Raising a lower bound with batches of operators: 9 electrons in 6 orbitals of Cl···H···OOH with H1 1.51 Å from Cl and 1.19 Å from O3

The reacting complex Cl···H···OOH, with H1 1.51 Å from Cl and 1.19 Å from O3, in a straight line. It lies in the xy plane. We keep 9 electrons in 6 localized ROHF/6-31G* orbitals of the doublet, and freeze the other 26. Filled in the mean field: 1 = s(Cl), 2 = σ(H1–Cl), 3 = pz(Cl), 4 = p(Cl). Half filled: 5 = pz(O3). Empty: 6 = σ*(H1–Cl).

Let a_p and b_p remove an up and a down electron from orbital p, and E_pq = a_p†a_q + b_p†b_q. Then H = Σ h_pq E_pq + ½ Σ (pq|rs) (E_pq E_rs − δ_qr E_ps) is defined by these rounded integrals, with h_pq = h_qp and (pq|rs) = (qp|rs) = (rs|pq). Any others are set to zero. That can drop small repulsion integrals, apart from their mean field, which we add to h. With that and the rounding, this H is only a model of the active space. Energies are in millihartree.
h11 = −4291, h22 = −4031, h33 = −3750, h44 = −3753, h55 = −2337, h66 = −2849, h12 = −312, h16 = 93, h26 = 411, h35 = 71
(11|11) = 619, (11|22) = 421, (11|33) = 506, (11|44) = 508, (11|55) = 169, (11|66) = 335, (22|22) = 602, (22|33) = 445, (22|44) = 446, (22|55) = 258, (22|66) = 503, (33|33) = 511, (33|44) = 456, (33|55) = 188, (33|66) = 348, (44|44) = 514, (44|55) = 186, (44|66) = 348, (55|55) = 770, (55|66) = 405, (66|66) = 599
(12|12) = 33, (13|13) = 97, (14|14) = 97, (16|16) = 29, (23|23) = 36, (24|24) = 36, (26|26) = 110, (34|34) = 28, (35|35) = 2, (36|36) = 12, (46|46) = 12, (56|56) = 12
(11|12) = −21, (11|16) = 32, (11|26) = −101, (11|35) = −20, (22|12) = 54, (22|16) = −49, (22|26) = −26, (22|35) = −9, (33|12) = 24, (33|16) = −11, (33|26) = −81, (33|35) = −18, (44|12) = 24, (44|16) = −11, (44|26) = −81, (44|35) = −15, (55|12) = 8, (55|16) = −24, (55|26) = 77, (55|35) = 27, (66|12) = 23, (66|16) = −45, (66|26) = 90, (66|35) = 4
(12|16) = −29, (12|26) = −11, (13|15) = −6, (13|23) = 29, (13|36) = −14, (14|24) = 30, (14|46) = −14, (15|23) = −2, (16|26) = −10, (23|36) = −18, (23|56) = 2, (24|46) = −18, (25|56) = 2, (26|35) = 9, (34|45) = −2

E₀ is the lowest energy of this finite-basis H for 9 electrons with total spin 1/2. ⟨H⟩ is linear in the moments γ_pq = ⟨E_pq⟩ and Γ(pq|rs) = ⟨E_pq E_rs⟩ − δ_qr γ_ps, the spin-free one- and two-electron reduced density matrices (RDMs). As H is real, we can take the state to be real, with γ_pq = γ_qp and Γ(pq|rs) = Γ(rs|pq) = Γ(qp|sr). Minimizing ⟨H⟩ over all values of the moments that meet a chosen set of necessary conditions is a semidefinite program, and gives a lower bound (the variational 2-RDM method, or bootstrap).

Our operators are the excitations E_pq, the triplet excitations M_pq = √6 b_p†a_q, the singlet pairs S_pq = b_q a_p + b_p a_q, the triplet pairs T_pq = √6 a_q a_p, the hole pairs S† and T†, and c_p = √2 a_p and c†. The square roots only clear fractions. Averaging a state over all directions of its spin leaves γ and Γ unchanged, so we always do so, for trial states too. Then γ and Γ determine the averages of our operators' products.

The N-representability conditions that we impose are:
- Sum rules, two for the number of electrons and one for the total spin: Σ γ_pp = 9, Σ_r Γ(pq|rr) = 8γ_pq and Σ Γ(pq|qp) = −24.
- Box bounds: 0 ≤ γ_pp ≤ 2, 0 ≤ Γ(pp|qq) ≤ 4, and any other γ is within ±1 and Γ within ±2.
- ⟨A†A⟩ ≥ 0 for each single operator A above.
- The square O†O has ⟨O†O⟩ ≥ 0 for every real combination O of the operators in a chosen basis, so that their moment matrix ⟨A†B⟩ is positive semidefinite. It has a block for each type of operator, and the constant 1 counts as type E. Complete blocks give the P (S, T), Q (S†, T†) and G (E, M) conditions.

This H is small enough to diagonalize, so we do that first. To make a trial state, we take the main kets of the exact lowest state, and optimize and round their amplitudes. This trial state, which we don't normalize, gives an upper bound. In its kets, pq creates the singlet pair a_p†b_q† + a_q†b_p†, pp creates a_p†b_p†, and a lone p creates a_p†.
ψ = 1000|11 22 33 44 5⟩ − 73|11 33 44 66 5⟩ − 15|12 33 44 66 5⟩ + 13|11 26 33 44 5⟩ − 12|22 33 44 66 5⟩ + 8|11 26 44 55 3⟩ − 7|11 22 44 55 3⟩ − 6|11 22 33 66 5⟩ − 6|11 22 44 66 5⟩ + 4|11 33 44 56 2⟩ − 3|16 22 33 44 5⟩ − 2|11 44 55 66 3⟩
Its energy is U ≈ −19675.953, and its correlation energy, counted from its first ket, is 9.0. The orbitals hold 2.00, 1.99, 2.00, 2.00, 1.00 and 0.01 electrons. By the gap we mean U minus the lower bound, and by a gain or loss a rise or fall of the lower bound. We also solve with complete blocks beforehand, and use that bound and E₀ to judge our progress and decide when to stop.

We start with these operators in the basis:
Complete blocks: S†, T†
The bound is then −19685.34.

For a large molecule, one solve for each operator is too slow, so here we add batches of up to 8. A candidate is an operator or small group that would give its block a negative eigenvalue at the minimizer, and its square is that of the lowest eigenvector. In each round we shortlist up to 80 candidates, by cheap estimates that use ψ. Choices are made before rounding, and ties or very near ties are broken arbitrarily. Gains, losses and computed bounds follow from the rounded gaps, so a very small gain or loss shows as zero. Moments, matrix entries, weights and other diagnostics are each rounded from unrounded values, so they can disagree in the last digits, or show as zero when small. Numbers are computed in floating point unless they are called proved. Proved bounds are rounded outwards, and the windows between them come from the printed numbers, as do percentages. By the minimizer we mean the optimal moments, taken near their analytic centre if they aren't unique.

If a square averages to −v at the minimizer, forcing it up to zero should raise the bound by about kv²/2, where k is its stiffness. A new operator often gains more than that, since it allows other squares too. One extra solve gives the stiffness of every square: 1/k = gᵀ(∇²Φ)⁻¹g, where g is the gradient of that average with respect to the independent moments, and Φ = −μ Σ log det is the interior-point solver's barrier, summed over the blocks and scalar inequalities, at the central path's point with μ = gap/200.

Candidates can overlap, if they push the minimizer the same way. With C_ij = g_iᵀ(∇²Φ)⁻¹g_j, the overlap of two is C_ij/√(C_ii C_jj), and a batch's joint estimate is the maximum of w·v − wᵀCw/2 over weights w ≥ 0. We fill batches in several ways: by violation per operator, by estimate per operator, by whatever adds most to the joint estimate per operator, and by estimate within each of the two most promising blocks, if that gives a full batch that is new. To offset the factors √6, we divide the violations in blocks M, T and T† by 3 before comparing them. We then solve again for each batch and keep the best. The gains of single candidates and pairs are shown only for comparison, and the pairs are mostly those with the lowest and highest overlaps.

The dual solution is a certificate: it writes ⟨H⟩ as the bound plus nonnegative terms, such as weighted squares. A term's slack is its value in ψ, so the slacks add up to the gap and show where the bound, or ψ, falls short. In a tight certificate, an operator's square can therefore have a large weight only if the operator nearly annihilates ψ. A certificate's split into squares isn't unique, so squares that we quote in different places can come from different splits.

Round 1. The gap is 9.39.
Slack in each block or other part of the certificate, leaving out any that rounds to zero: single operators 0.7, S† 5.3, T† 3.4.
The candidates in any of the batches:
add | lowest eigenvector of the enlarged matrix | eigenvalue −v | eigenvector's square in ψ | k | kv²/2 | gain
E16, E26, E66 | 0.7 E66 + 0.6 E26 − 0.4 E16 | −0.11 | 0.016 | 1100 | 6.7 | 4.18
E26, E66 | 0.7 E26 + 0.7 E66 | −0.088 | 0.016 | 1000 | 3.9 | 2.73
E52, E56 | E56 + 0.09 E52 | −0.0078 | 0.014 | 7300 | 0.22 | 0.37
M21, M22 | M22 − 0.3 M21 | −0.0072 | 0.0014 | 8500 | 0.22 | 0.28
M26, M62 | M26 − 0.1 M62 | −0.028 | 0.013 | 3600 | 1.4 | 1.80
M26, M66 | 0.7 M66 − 0.7 M26 | −0.31 | 0.011 | 68 | 3.3 | 2.85
S26, S66 | 0.7 S26 + 0.7 S66 | −0.22 | 0.009 | 180 | 4.4 | 3.60
Some pairs of them:
one | other | overlap | gain from both
E16, E26, E66 | M26, M66 | 0.79 | 4.47
E26, E66 | S26, S66 | 0.98 | 3.60
E52, E56 | M26, M62 | −0.29 | 2.63
M26, M66 | S26, S66 | 0.92 | 3.60
The batches:
filled by | candidates | sum of estimates | joint estimate | gain
most violated | S26, S66; M26, M66; E26, E66; E52, E56 | 11.82 | 4.2 | 3.65
highest estimates | E16, E26, E66; S26, S66; M26, M66 | 14.4 | 6.3 | 5.10
best joint estimate | E16, E26, E66; M26, M62; M21, M22 | 8.32 | 7.2 | 7.03
We keep E16, E26, E66, M21, M22, M26 and M62. The new certificate has E66 in the square of E16 − 0.21 E66 + 0.11 E26, with weight 128, and its cross terms with E66 supply −54 of the coefficient −90 of Γ(16|66) in ⟨H⟩.

Round 2. The gap is 2.364.
The candidates in any of the batches:
add | eigenvector | −v | in ψ | k | kv²/2 | gain
1 | E16 − 0.3 E66 + 0.024 + … | −0.00050 | 0.0023 | 260000 | 0.033 | 0.044
E12 | 0.8 E16 + 0.5 E12 − 0.3 E66 + … | −0.00085 | 0.0015 | 250000 | 0.090 | 0.088
E36, E56 | 0.7 E36 − 0.7 E56 | −0.025 | 0.0029 | 260 | 0.081 | 0.055
E53, E62 | 0.9 E26 + 0.3 E66 − 0.2 E16 + 0.09 E53 + … | −0.013 | 0.0082 | 4400 | 0.37 | 0.738
E55 | E16 − 0.3 E66 − 0.06 E26 + 0.03 E55 | −0.00086 | 0.0031 | 110000 | 0.041 | 0.066
E61 | E16 − 0.2 E66 − 0.04 E26 + 0.023 E61 | −0.00087 | 0.0022 | 170000 | 0.064 | 0.095
E62 | 0.8 E26 − 0.4 E16 + 0.4 E66 + 0.07 E62 | −0.0057 | 0.0042 | 5600 | 0.091 | 0.208
M11 | 0.7 M11 + 0.6 M26 + 0.4 M22 + 0.04 M21 + … | −0.0015 | 0.00038 | 51000 | 0.057 | 0.098
M12 | 0.8 M12 − 0.4 M26 − 0.3 M22 + 0.3 M21 + … | −0.0033 | 0.00074 | 14000 | 0.076 | 0.156
M16 | 0.7 M16 − 0.5 M26 − 0.5 M22 + 0.2 M21 + … | −0.0020 | 0.0019 | 21000 | 0.042 | 0.069
M33 | 0.8 M26 + 0.6 M22 − 0.2 M33 − 0.2 M21 + … | −0.00073 | 0.00092 | 48000 | 0.013 | 0.039
M35 | 0.7 M26 + 0.6 M22 + 0.3 M35 − 0.2 M21 + … | −0.0026 | 0.00072 | 9000 | 0.030 | 0.073
M55 | M26 + 0.2 M22 − 0.08 M21 − 0.05 M55 + … | −0.0058 | 0.0069 | 5600 | 0.094 | 0.231
M61 | M26 + 0.3 M22 − 0.07 M62 + 0.024 M61 + … | −0.0027 | 0.00078 | 88000 | 0.32 | 0.414
M66 | 0.7 M66 − 0.7 M26 − 0.1 M22 + 0.04 M21 + … | −0.027 | 0.0006 | 290 | 0.11 | 0.298
S22, S55, S66 | 0.8 S66 + 0.6 S55 + 0.06 S22 | −0.058 | 0.0019 | 85 | 0.14 | 0.174
S36, S56 | 0.7 S56 − 0.7 S36 | −0.017 | 0.0093 | 260 | 0.038 | 0.028
S55, S66 | 0.7 S66 + 0.7 S55 | −0.045 | 0.013 | 79 | 0.080 | 0.078
Some pairs of them:
one | other | overlap | gain from both
1 | E55 | 0.98 | 0.150
E36, E56 | S36, S56 | 0.99 | 0.055
E55 | M61 | 0.19 | 0.452
M33 | M35 | −0.47 | 0.174
The batches:
filled by | candidates | sum of estimates | joint estimate | gain
most violated | S55, S66; E36, E56; M66; S36, S56; E62 | 0.400 | 0.29 | 0.501
highest estimates | M61; E53, E62; M66; M55; E12; M12; E61 | 1.124 | 1.1 | 1.560
best joint estimate | M61; M55; E53, E62; S22, S55, S66; M12 | 1.000 | 1.2 | 1.510
block M only | M61; M66; M55; M12; M11; M16; M35; M33 | 0.742 | 0.80 | 1.223
block E only | E53, E62; E12; E61; E55; E36, E56; 1 | 0.679 | 0.48 | 1.307
We keep E12, E53, E61, E62, M12, M55, M61 and M66. To see why E26 and E62 go together, note that E26|11 33 44 66 5⟩ = E62|11 22 33 44 5⟩. These kets have amplitudes −73 and 1000 in ψ, so they cancel in E26 + 0.073 E62. Its square averages to 0.0012 in ψ, against 0.012 for E26 alone. The new certificate has E62 in the square of E26 + 0.07 E62 + 0.07 E16 + 0.04 E53 + …, with weight 146, and its cross terms with E62 supply 21 of the coefficient 110 of Γ(26|26) in ⟨H⟩.

Round 3. The gap is 0.804.
Terms with most slack, taking at most one from each block: the square of S55† + 0.39 S11† + 0.36 S33† + 0.32 S44† + … with weight 135 has 0.26; the square of E26 + 0.07 E62 + 0.04 E53 + … with weight 143 has 0.15; the square of M22 − 0.73 M26 − 0.68 M66 − 0.24 M21 + … with weight 37 has 0.12.
The candidates in any of the batches:
add | eigenvector | −v | in ψ | k | kv²/2 | gain
1 | E26 − 0.2 E16 + 0.07 E62 − 0.04 + … | −0.0016 | 0.00092 | 170000 | 0.22 | 0.284
E11 | E26 − 0.2 E16 + 0.07 E62 − 0.02 E11 + … | −0.0016 | 0.00092 | 160000 | 0.20 | 0.285
E21 | 0.7 E16 + 0.7 E12 − 0.2 E66 − 0.05 E21 + … | −0.000021 | 0.00017 | 2600000 | 0.001 | 0.003
E22 | E26 − 0.2 E16 + 0.07 E62 − 0.02 E22 + … | −0.0015 | 0.00091 | 170000 | 0.19 | 0.282
E33 | E26 − 0.2 E16 + 0.07 E62 − 0.02 E33 + … | −0.0016 | 0.00090 | 160000 | 0.20 | 0.284
E35 | 0.7 E26 + 0.7 E35 − 0.2 E16 + 0.07 E62 + … | −0.0025 | 0.00092 | 6000 | 0.019 | 0.039
E44 | E26 − 0.2 E16 + 0.07 E62 − 0.02 E44 + … | −0.0016 | 0.00092 | 160000 | 0.20 | 0.285
E55 | 0.9 E26 − 0.3 E16 + 0.07 E62 − 0.04 E55 + … | −0.0016 | 0.0010 | 160000 | 0.20 | 0.286
M11 | 0.7 M11 + 0.7 M66 + 0.3 M26 + 0.1 M22 + … | −0.0012 | 0.00032 | 46000 | 0.033 | 0.065
M16 | 0.7 M16 + 0.7 M66 + 0.05 M12 − 0.03 M26 + … | −0.0073 | 0.00039 | 1400 | 0.037 | 0.108
M53 | 0.6 M22 − 0.6 M26 − 0.5 M66 − 0.001 M53 + … | −0.0000033 | 0.0013 | 380000 | <0.001 | 0.000
S55, S66 | 0.8 S55 + 0.7 S66 | −0.053 | 0.011 | 92 | 0.13 | 0.134
Some pairs of them:
one | other | overlap | gain from both
1 | E11 | 1.00 | 0.289
1 | E33 | 1.00 | 0.286
E11 | M53 | −0.52 | 0.285
E55 | M53 | −0.52 | 0.286
The batches:
filled by | candidates | sum of estimates | joint estimate | gain
most violated | S55, S66; E35; M16; E55; E11; E44; E33 | 0.986 | 0.39 | 0.588
highest estimates | 1; E44; E55; E11; E22; E33; S55, S66 | 1.34 | 0.35 | 0.498
best joint estimate | 1; M53; S55, S66; M11; E35; E21; E22 | 0.593 | 0.47 | 0.526
block E only | 1; E44; E55; E11; E22; E33; E35; E21 | 1.230 | 0.23 | 0.376
We keep E11, E33, E35, E44, E55, M16, S55 and S66.

With 23 operators added, the bound is −19676.169 and the gap is 0.216. We stop here, because little is left to gain in this way.

To judge what completing one block would gain, we can add up kv²/2 over the negative eigenvectors that it would have at the last minimizer:
block | lowest eigenvalue | Σ kv²/2 | gain
E | −0.0014 | 0.004 | 0.008
M | −0.0031 | 0.006 | 0.059
S | −0.0059 | 0.13 | 0.037
T | 0.0009 | 0 | 0.000
Completing every block, which gives all of P, Q and G, would leave a gap of 0.069. Adding the T1 and T2 conditions as well, ⟨O†O + OO†⟩ ≥ 0 for every cubic O, would leave 0.008.

The sum-of-squares certificate for the conditions that we chose, rounded to rational numbers and verified in exact arithmetic, proves E₀ ≥ −19676.170. These are some of its main squares:
weight | operator | slack
441 | E16 + 0.18 E26 − 0.03 E55 + … | 0.003
366 | E26 + 0.25 E55 + 0.16 E12 − 0.08 E33 + … | 0.004
215 | M16 + 0.15 M12 + 0.13 M26 + 0.06 M66 + … | 0.001
113 | M26 − 0.39 M66 + 0.19 M12 − 0.08 M22 + … | 0.012
71 | S11† + 0.29 S16† + 0.12 S22† − 0.12 S12† + … | <0.0001
35 | S22† + 0.83 S12† − 0.39 S26† + 0.07 S16† + … | 0.0001
Since E16 puts an electron into the nearly full s(Cl), it nearly annihilates ψ, and its square averages to only 0.0008 there.
Since E26 puts an electron into the nearly full σ(H1–Cl), it nearly annihilates ψ, and its square averages to only 0.012 there.

With the trial state, we have proved −19676.170 ≤ E₀ ≤ −19675.953, a window of 0.217, or 2.4% of ψ's correlation energy. Our earlier diagonalization gave E₀ ≈ −19675.961, so the lower bound is off by 0.209 and the upper by 0.008.